Tangent bounds for a 3D quantum dot with 14 electrons (11 up, 3 down) at coupling 8

In the 3D continuum and in oscillator units, 14 electrons (11 up, 3 down) have H = Σ (pᵢ² + rᵢ²)/2 + Σ 8/rᵢⱼ, with 91 pairs. Bound the lowest energy E.

Final and intermediate bounds are rounded outwards (lower ones down, upper ones up), with their coefficients rounded in the safe direction. Gaps come from the printed bounds.

1. No repulsion. The shells hold 1, 3, 6, 1 up and 1, 2 down, with 20 quanta in all, so E ≥ 20 + 21 = 41.

2. One tangent. 1/r is convex in r², so 1/r ≥ 3/(2d) − r²/(2d³) for any d > 0, which leaves a solvable oscillator. The sum of rᵢⱼ² is the particle number times the sum of squared distances from the centre of mass, so only the relative modes soften, to a frequency Ω. Here Ω² = 1 − 112/d³ and the constant is 1092/d. Filling shells, the relative modes give at least (79/2)Ω. At and near the optimized d:
d = 4.9: Ω = √(1 − 112/4.9³) ≥ 0.2191 and E ≥ 3/2 + (79/2)·0.2191 + 1092/4.9 ≥ 233.0
d = 6.2: Ω = √(1 − 112/6.2³) ≥ 0.7280 and E ≥ 3/2 + (79/2)·0.7280 + 1092/6.2 ≥ 206.3

3. A tangent for each kind of pair. Take d = 4.9 for the 33 ↑↓ pairs, 5 for the 55 ↑↑ pairs and 5 for the three ↓↓ pairs.
The ↑ and ↓ clouds oscillate against each other at √(1 − 112/4.9³) ≥ 0.2191.
Within ↑ there are at least 33 quanta with zero-point motion, at √(1 − 88/5³ − 24/4.9³) ≥ 0.3033.
Within ↓ there are at least 5 quanta with zero-point motion, at √(1 − 24/5³ − 88/4.9³) ≥ 0.2449.
E ≥ 3/2 + (3/2)·0.2191 + 33·0.3033 + 5·0.2449 + 396/4.9 + 660/5 + 36/5 ≥ 233.0.

4. Onsager's smearing. Smear each electron over a ball of radius 0.41R, which can only lower the repulsion, and add an opposite ball of charge 14 and radius R at their centre of mass. The field's energy is positive, a ball's own is 0.6Q²/radius, and the big one's potential at a distance s is at least 14(3R² − s²)/(2R³). So Σ 1/rᵢⱼ ≥ C/R − Σ rᵢⱼ²/(2R³), with C = 1.5·14² − 0.3·14²·0.41² − 0.6·14² − 0.6·14/0.41 ≥ 146.0, where step 2 had 136.5.
R = 4.9: Ω = √(1 − 112/4.9³) ≥ 0.2191 and E ≥ 3/2 + (79/2)·0.2191 + 1168/4.9 ≥ 248.5

5. A determinant. Fill the unit oscillator's orbitals, labelled by Cartesian quanta: (0,0,0) (1,0,0) (0,1,0) (0,0,1) (2,0,0) (1,1,0) (1,0,1) (0,2,0) (0,1,1) (0,0,2) (1,1,1) for spin up; (0,0,0) (1,0,0) (0,1,0) for spin down. The pair distribution follows from the form factors ⟨a|e^(ik·r)|b⟩, quoted without e^(−x/2), where x = k²/2. Each mode contributes the Laguerre polynomial Lₙ(y) on the diagonal, and the squared modulus (m!/n!)y^(n−m)[Lₘ^(n−m)(y)]² between m < n quanta, with y half the square of that component of k.
Averaged over directions, the square of the diagonal form factors' sum is 196 − 560x/3 + 962x²/15 − 9.6x³ + 787x⁴/1260 − 17x⁵/1155 + x⁶/5005.
Exchange removes the sum of all squared moduli, 11 + 5.2x² − 29x³/35 + 31x⁴/140 + x⁵/231 + x⁶/5005 (spin up) and 3 + 8x²/15 (spin down).
Halving the rest, Σ⟨e^(ik·rᵢⱼ)⟩ = (91 − 280x/3 + 29.2x² − 307x³/70 + 127x⁴/630 − x⁵/105)e^(−x). By Fourier transformation, xʲe^(−x) adds to ⟨rˢ⟩ the Gaussian's value times (−s/2)(1 − s/2)…(j − 1 − s/2).
In Σ⟨1/rᵢⱼ⟩ the powers of x count as 1, 1/2, 3/4, 15/8, … times √(2/π), which gives (91 − 140/3 + 21.9 − 921/112 + 127/96 − 9/32)·√(2/π) ≤ 47.117.
No particle can lose a quantum, so the centre of mass is in its ground state, and the relative motion has the oscillator energy 20 + 39/2 = 79/2, half of it kinetic.

6. The upper bound. Stretching only the relative coordinates by t gives ⟨H⟩ ≤ 3/2 + 79/(4t²) + 79t²/4 + 376.94/t. At t = 2.15, E ≤ 272.4.

Result: 248.5 ≤ E ≤ 272.4. Relative to the trial energy's rise above step 1, 231.4, the gaps are 17.0% (one tangent), 17.0% (tangents by spin) and 10.3% (Onsager). The trial state's pairs have an rms distance of 2.15·√(14·(79/2)/91) ≈ 5.30 and a mean 1/r of 0.241, where step 2's tangent at d = 4.9 credits them with 0.187.

The smearing and the same determinant at other couplings, with gaps relative to the upper bound's rise above 41:
Coupling 1.6: 96.71 ≤ 3/2 + (79/2)·√(1 − 22.4/3.2³) + 233.6/3.2 ≤ E ≤ 3/2 + (79/4)(1.38² + 1/1.38²) + 75.3872/1.38 ≤ 104.12, a gap of 11.7%
Coupling 4.8: 180.40 ≤ 3/2 + (79/2)·√(1 − 67.2/4.2³) + 700.8/4.2 ≤ E ≤ 3/2 + (79/4)(1.84² + 1/1.84²) + 226.1616/1.84 ≤ 197.12, a gap of 10.7%
Coupling 12: 322.5 ≤ 3/2 + (79/2)·√(1 − 168/5.6³) + 1752/5.6 ≤ E ≤ 3/2 + (79/4)(2.45² + 1/2.45²) + 565.404/2.45 ≤ 354.2, a gap of 10.1%
Coupling 20: 450.3 ≤ 3/2 + (79/2)·√(1 − 280/6.6³) + 2920/6.6 ≤ E ≤ 3/2 + (79/4)(2.9² + 1/2.9²) + 942.34/2.9 ≤ 494.9, a gap of 9.8%
Coupling 40: 711.6 ≤ 3/2 + (79/2)·√(1 − 560/8.26³) + 5840/8.26 ≤ E ≤ 3/2 + (79/4)(3.6² + 1/3.6²) + 1884.68/3.6 ≤ 782.6, a gap of 9.6%